Exactly solvable pieces for the spin-1/2 Heisenberg model on a bond-depleted simple cubic lattice, J = (1, 1, 1)

Spins 1/2 sit on an infinite simple cubic lattice with 2/9 of its bonds removed. Its 3D cell has three sites (A1, A2, B), and A1(1,0,0) is A1 shifted by (1,0,0) cells. Each cell's seven bonds form three symmetry classes:
class 1, J₁ = 1: A1–A1(1,0,0), A1–A1(0,1,0), A2–A2(1,0,0), A2–A2(0,1,0) (making sheets)
class 2, J₂ = 1: A1–A2(0,0,1) (making dimers)
class 3, J₃ = 1: A1–B, A2–B (making three-site paths)
H = Σ J Sᵢ·Sⱼ counts each bond once, with ħ = 1. Bound the ground-state energy per site, e.

Decimal bounds are rounded outwards (lower ones down, upper ones up). Gaps and percentages come from the printed numbers.

Let cₖ be the mean of ⟨S·S⟩ over class k. The classes have 4/3, 1/3 and 2/3 bonds per site, so e = (4/3)c₁ + (1/3)c₂ + (2/3)c₃. An operator inequality on a small piece, averaged over its symmetry copies, constrains c₁, c₂ and c₃ in any state. Minimizing e under such constraints gives a lower bound. A piece's sites are numbered as listed, and a sum of spins shares its letter with its quantum number.

Single bonds allow −3/4 ≤ c₁, c₂, c₃ ≤ 1/4, so e ≥ −7/4, with the optimum c = (−3/4, −3/4, −3/4).

Stars.
(a) On the two-arm star {B, A1, A2}, K = S₂+S₃ and T = S₁+K give S₁·K = (1/2)T(T+1) − (1/2)K(K+1) − 3/8, with minimum −1 at (K, T) = (1, 1/2) (next 0 at (0, 1/2), then 1/2 at (1, 3/2)). Its two bonds of class 3 give 2c₃ ≥ −1, which the last optimum's −3/2 violates.
(b) On the six-arm star {A1, B, A1(1,0,0), A1(−1,0,0), A1(0,1,0), A1(0,−1,0), A2(0,0,1)}, K = S₂+…+S₇ and T = S₁+K give S₁·K = (1/2)T(T+1) − (1/2)K(K+1) − 3/8, with minimum −2 at (K, T) = (3, 5/2) (next −3/2 at (2, 3/2), then −1 at (1, 1/2)). Its bonds 1–3, 1–4, 1–5, 1–6 (class 1), 1–7 (class 2) and 1–2 (class 3) give 4c₁ + c₂ + c₃ ≥ −2, which the last optimum's −9/2 violates.
By (a) and (b), e = (1/6)(2c₃) + (1/3)(4c₁ + c₂ + c₃) ≥ −1/6 − 2/3 = −5/6, now at c = (−5/16, −1/4, −1/2).

Complete multipartite pieces.
(c) On the square {A1, A1(1,1,0), A1(1,0,0), A1(0,1,0)} (opposite corners first), K = S₁+S₂, L = S₃+S₄ and T = K+L give K·L = (1/2)T(T+1) − (1/2)L(L+1) − (1/2)K(K+1), with minimum −2 at (K, L, T) = (1, 1, 0) (next −1 at (1, 1, 1)). Its four bonds of class 1 give 4c₁ ≥ −2, which the last optimum's −5/4 satisfies.
They gain nothing, as c = (−5/16, −1/4, −1/2) still satisfies both inequalities kept for these pieces. The other is 2c₁ + 2c₂ ≥ −2, from equal weights on the square {A1, A2(1,0,1), A1(1,0,0), A2(0,0,1)} (opposite corners first).

Trial states give upper bounds.
Put B down and A1 and A2 up, reversing with each step along the first, second or third axis. Then 4 of 4, 1 of 1 and 2 of 2 bonds are antiparallel, so c = (−1/4, −1/4, −1/4) and e ≤ −7/12 < −0.5833.
On each antiparallel bond, with i up and j down, now apply exp(−2iθ SˣᵢSʸⱼ), and write s = sin θ, u = cos θ. These gates commute, and a partner of spin S shortens a site's mean spin by u^(2S). Summing 2S over a site's partners gives m = 6 (A1, A2) and 2 (B). With g = uᵐ⁻¹, a gated bond's ⟨S·S⟩ is multiplied by gᵢgⱼ + s(gᵢ + gⱼ):
  c₁ = −(1/4)u¹⁰ − (1/2)su⁵
  c₂ = −(1/4)u¹⁰ − (1/2)su⁵
  c₃ = −(1/4)u⁶ − (1/4)su − (1/4)su⁵
At s = 0.2, c ≈ (−0.29414, −0.29414, −0.31532) and e ≤ −0.7004.

Each row keeps the pieces above it, except in the last column. Gaps run from the exact fractions above to the −0.7004 of the gated state, relative to its magnitude.
pieces added | inequalities kept for these pieces (the strongest for each left side) | e ≥ | gap | e ≥ from these and single bonds
single bonds | 6 | −1.7500 | 150% | −1.7500
stars | 14 | −0.8334 | 19% | −0.8334
complete multipartite pieces | 2 | −0.8334 | 19% | −1.3334
The last column also rests on:
  for complete multipartite pieces, e = (2/3)c₃ + (1/4)(4c₁) + (1/6)(2c₁ + 2c₂) ≥ −1/2 − 1/2 − 1/3 = −4/3
Of the inequalities kept in all rows together, twelve aren't printed above, as no bound in the table needs them.

So −0.8334 ≤ e ≤ −0.7004. The gated state leaves slack 0.3694 in (a) and 0.2140 in (b). Multiplied by 1/6 and 1/3, that is 46% and 54% of the gap of 0.1330. With e ≤ −0.7004, single bonds and the lettered inequalities force −0.500 ≤ c₁ ≤ −0.087; −0.500 ≤ c₃ ≤ −0.101.

Varying J₂ alone also uses:
  2c₁ + c₂ + c₃ ≥ −3/2, from equal weights on the four-arm star {A1, B, A1(1,0,0), A1(−1,0,0), A2(0,0,1)}
  4c₁ + c₃ ≥ −7/4, from equal weights on the five-arm star {A1, B, A1(1,0,0), A1(−1,0,0), A1(0,1,0), A1(0,−1,0)}
The bound is then a broken line:
J₂ | optimal c | e ≥
0 to 1 | (−5/16, −1/4, −1/2) | −3/4 − (1/12)J₂
1 to 2 | (−1/4, −1/2, −1/2) | −2/3 − (1/6)J₂